Error bounds on the dipole moment μ_z of 7-azaindole

7-Azaindole, C₇H₆N₂, has the SMILES c1cnc2[nH]ccc2c1, whose order numbers its heavy atoms. It is held planar, with these (y, z) in Å: C1 (−0.52, −2.14), C2 (0.88, −2.05), N3 (1.57, −0.90), C4 (0.80, 0.19), N5 (1.27, 1.49), C6 (0.19, 2.36), C7 (−0.98, 1.64), C8 (−0.62, 0.25), C9 (−1.29, −0.98). Hydrogens lie on the outer bisectors, with C–H = 1.09 Å and N–H = 1.01 Å. Ĥ is the Coulomb Hamiltonian of 8 of its 10 valence π electrons (54 electrons in all are frozen) in 8 orbitals: π₂² π₃² π₄² π₅² of Hartree–Fock (RHF) in 6-31G, and the 4 virtual π combinations closest to the STO-3G space. Its rounded integrals define a finite-basis problem, not the continuum one. Energies are in mEh, with totals counted from E(RHF) = −377.310 Eh. The Fock levels are π₂ −492, π₃ −415, π₄ −322 (30% on C1), π₅ −297 (25% on C6), π₆ 181 (28% on C9), π₇ 242 (31% on C4), π₈ 319 (33% on C7) and π₉ 456 (23% on C8). Percentages are uncertified weights of orbitals on atoms and, below, of vectors in excitations i → a of the RHF determinant (only the largest are listed).

ψ is the lowest of 1764 ¹A′ states (in Cs), and A is the dipole moment μ_z, Σqz over all charges q, about the centre of nuclear charge (in D). Operators are projected on these states. Enclose ⟨A⟩ in ψ from the means E, a and standard deviations σ, Δ of Ĥ, A in trial states φ: the normalized Møller–Plesset wavefunctions through a given order. A sharp floor under the second level may be used. Bounds are rounded outwards. Widths are taken from the printed bounds; other table entries, intermediate steps and diagnostics use unrounded values.

As an exception, ratios quoted in the text come from the printed numbers. Bounds on sin θ and the margin after ± are rounded up, and the worst-case cos θ down.

The one-electron matrix of A has the rounded eigenvalues −10.8, −7.9, −4, −1.1, 3.2, 4.7, 9.4, 10.2, and the frozen electrons add 0.1. Filling the unrounded ones from either end with 4 pairs gives A₋ = −48 ≤ A ≤ A₊ = 55. Shell by shell, RHF gives 0.075 (frozen electrons) + 2×1.703 (π₂) + 2×0.040 (π₃) + 2×1.966 (π₄) − 2×3.050 (π₅) ≈ 1.39. The determinant's Δ² = 2×3.92² (π₅ → π₆) + 2×2.99² (π₄ → π₇) + 2×2.23² (π₄ → π₆) + 2×2.12² (π₅ → π₇) + 2×0.855² (π₄ → π₈) + 2×0.799² (π₃ → π₇) + … ≈ 8.58², and its σ² = 254² is 7.5% π₄ π₅ → π₆ π₇, 5.9% π₅² → π₈² and 5.4% π₄² → π₇². The second ¹A′ level (46% π₄ → π₆), rounded down, is β = 154. A verified Cholesky factorization of Ĥ − β plus a rank-one term proves that only ψ lies below it (this step needs the whole matrix, and is not timed below).

Write ψ = φ cos θ + χ sin θ, with χ ⊥ φ. Any admixture of levels above β adds to the spread of φ's energy, so (Temple, Eckart) tan θ ≤ σ/(β − E), which for order 1 is 105.6/(154 + 64.9): at worst, sin θ = 0.435 and cos θ = 0.9004. If B ⪰ 0 has mean b in φ, Cauchy–Schwarz gives ⟨B⟩ ≥ ⟨ψ|B|φ⟩²/b ≥ (b cos θ − Δ sin θ)²/b for a positive bracket (Weinhold). Here a = 1.4 and Δ = 7.743. For B = A + 48 the bracket is 49.4×0.9004 − 7.743×0.435 = 41.1, so ⟨A⟩ ≥ −48 + 41.1²/49.4 ≈ −14. For B = 55 − A the bracket is 53.6×0.9004 − 7.743×0.435 = 44.9, so ⟨A⟩ ≤ 55 − 44.9²/53.6 ≈ 18. Without Δ, the bound a ± (A₊ − A₋) sin θ = 1.4 ± 44.8 is 2.8 times as wide.

The same steps for each trial state, with the milliseconds taken to find it, give:
φ | dimension | ms | E | σ | a | Δ | sin θ ≤ | lower | upper
RHF | 1 | <0.1 | 0.0 | 254 | 1.4 | 8.58 | 0.855 | −42 | 48
order 1 | 153 | 2 | −64.9 | 106 | 1.4 | 7.74 | 0.435 | −14 | 18
order 2 | 1195 | 5 | −76.0 | 55.9 | 1.4 | 7.48 | 0.237 | −5 | 8
order 3 | 1747 | 7 | −79.0 | 31.5 | 1.3 | 7.35 | 0.135 | −1.5 | 4.3
order 4 | 1764 | 9 | −80.0 | 17.9 | 1.3 | 7.28 | 0.0762 | −0.1 | 2.8
order 6 | 1764 | 13 | −80.3 | 5.48 | 1.29 | 7.22 | 0.0234 | 0.92 | 1.66
order 8 | 1764 | 18 | −80.4 | 1.52 | 1.28 | 7.20 | 0.00651 | 1.18 | 1.38

The RHF value, 1.3903, is first excluded by order 8, and that proves that correlation in this space lowers ⟨A⟩ by 0.01 to 0.22 D. ⟨A⟩ is positive, as order 6 is the first to prove. The width at order 8 is 185% of 0.108, the distance from RHF's 1.390 to the uncertified true 1.282.

Diagonalization (uncertified) gives E₀ = −80.35 and ⟨A⟩ = 1.282, and locates the slack. For some of the trial states, the table compares the bound on sin θ that an exact E₀ would allow with the true value, and then shows what the error χ is made of and how much it changes ⟨A⟩:
φ | E − E₀ | Eckart's √((E − E₀)/(β − E₀)) | true sin θ | χ | unsigned cosine of χ and (A − a)φ | linear term, sin 2θ ⟨χ, Aφ⟩ | ⟨A⟩ − a
order 1 | 15 | 0.26 | 0.16 | 77% doubles | 0.048 | −0.11 | −0.11
order 2 | 4.3 | 0.14 | 0.084 | 67% doubles | 0.072 | −0.090 | −0.088
order 3 | 1.3 | 0.075 | 0.046 | 59% doubles | 0.081 | −0.055 | −0.054
order 4 | 0.39 | 0.041 | 0.025 | 53% doubles | 0.083 | −0.030 | −0.029
order 6 | 0.032 | 0.012 | 0.0066 | 40% doubles | 0.067 | −0.0064 | −0.0064

At order 2, the bound on sin θ is 2.8 times the truth: it allows for an error only 234 above E₀, while the root-mean-square excitation is 666. For order 2, (A − a)φ is 91% singles and χ mainly doubles, and taking the two as parallel overstates the linear term 14-fold.

With order 8's sin θ ≤ 0.00651, other observables are bounded too:
observable | range | RHF | a | Δ | lower | upper
number of promoted electrons, the total occupation of the orbitals that RHF leaves empty | [0, 8] | 0 | 0.215 | 0.643 | 0.206 | 0.224
electron repulsion, Σ1/r_ij over pairs of the 8 active electrons (in Eh) | [6.07, 8.87] | 6.5073 | 6.3630 | 0.256 | 6.3596 | 6.3665